Bound states of a tree with five attractive vertices and four leads

The wires are AB, AC, BE, FG, HJ of length 1; BD, DF, FI, GH, JK, JL of length 2. Half-infinite leads start at B (two of them), I and L. A continuous ψ has the energy ∫ψ′² + Σαψ(vertex)², with α = −1 at H; α = −1/2 at A, D, I and J; α = 0 at C and E; α = 1 at B and F; α = 2 at G and L; α = 3 at K. Count the levels λ = −κ² below the continuum, and bound them.

Bounds on λ and κ are rounded outwards (lower ones down, upper ones up), and for the supersolution κ coth κℓ is rounded down and κ/sinh κℓ up. Percentages and factors come from the printed bounds, and are rounded up.

For given vertex values, named after the vertices, the least energy is approached with ψ linear on the wires and nearly constant on the leads:

3A²/2 + 7B²/2 + C² + D²/2 + E² + 3F² + 7G²/2 + H²/2 + 3J²/2 + 7K²/2 + 5L²/2 − 2AB − 2AC − BD − 2BE − DF − 2FG − FI − GH − 2HJ − JK − JL
= (C − A)² + (1/2)(A − 2B)² + (E − B)² + (1/2)(B − D)² + (7/2)(K − J/7)² + (5/2)(L − J/5)² + (93/70)(J − 70H/93)² − (47/186)(H + 93G/47)² + (211/47)(G − 47F/211)² + (586/211)(F − 211D/1172 − 211I/1172)² − (211/2344)(D + I)².

With two negative squares, there are exactly two negative levels. Only eleven squares appear, so there is also a bounded solution at exactly zero energy.

Cutting every wire at its midpoint lowers all levels, and forcing ψ = 0 at a vertex's neighbours raises the lowest. Either way, each attractive vertex is left at the centre of a star, whose κ solves one equation.

vertex | cut star | pinned star
A | κ[2 tanh(κ/2)] = 1/2, κ ≤ 0.723 | unbound: Σ1/ℓ = 2 ≥ 1/2
D | κ[2 tanh(κ)] = 1/2, κ ≤ 0.522 | unbound: Σ1/ℓ = 1 ≥ 1/2
H | κ[tanh(κ/2) + tanh(κ)] = 1, κ ≤ 0.888 | unbound: Σ1/ℓ = 3/2 ≥ 1
I | κ[1 + tanh(κ)] = 1/2, κ ≤ 0.37 | unbound: Σ1/ℓ = 1/2 ≥ 1/2
J | κ[tanh(κ/2) + 2 tanh(κ)] = 1/2, κ ≤ 0.461 | unbound: Σ1/ℓ = 2 ≥ 1/2

So λ₁ ≥ −0.789. No pinned star binds, though the network does.

For given vertex values, the least energy plus κ²∫ψ² is a quadratic form. Its matrix Q has the diagonal α + κ×(leads) + Σκ coth κℓ and the off-diagonals −κ/sinh κℓ. At κ = 0.4, (κ coth κℓ, κ/sinh κℓ) is (1.052, 0.974) for ℓ = 1; (0.602, 0.451) for ℓ = 2. Rounded down and applied to (4, 2, 4, 6, 2, 7, 15, 103, 7, 62, 8, 10), Q gives

A: 1.604×4 − 0.974×(2 + 4) = 0.572
B: 4.506×2 − 0.974×(4 + 2) − 0.451×6 = 0.462
C: 1.052×4 − 0.974×4 = 0.312
D: 0.704×6 − 0.451×(2 + 7) = 0.165
E: 1.052×2 − 0.974×2 = 0.156
F: 3.256×7 − 0.451×(6 + 7) − 0.974×15 = 2.319
G: 3.654×15 − 0.974×7 − 0.451×103 = 1.539
H: 0.654×103 − 0.451×15 − 0.974×62 = 0.209
I: 0.502×7 − 0.451×7 = 0.357
J: 1.756×62 − 0.974×103 − 0.451×(8 + 10) = 0.432
K: 3.602×8 − 0.451×62 = 0.854
L: 3.002×10 − 0.451×62 = 2.058

Such a positive vector with no negative row (a supersolution) makes Q positive semidefinite, so λ₁ ≥ −0.16. In general Q has one negative pivot for each level below −κ². Take the pivots from A to L.

At κ = 0.392 they are 1.60, 3.89, 0.367, 0.631, 0.715, 2.91, 3.32, 0.588, 0.413, 0.128, 2.00, 0.101, and at 0.391 the negative one is L's −0.076, so −0.15367 ≤ λ₁ ≤ −0.15288.
At κ = 0.126 they are 1.51, 3.11, 0.208, 0.390, 0.292, 2.01, 3.02, 0.435, −0.0088, 0.207, 2.33, 0.856, and at 0.125 the negative ones are I's −0.011 and K's −2.4, so −0.01588 ≤ λ₂ ≤ −0.01562.

Against those upper bounds, κ² of the deepest cut stars overstates the binding energies by at most a factor of 5.2 and a factor of 34, and the supersolution, with κ set just above the numerical ground state's, overstates the first by at most 4.7%.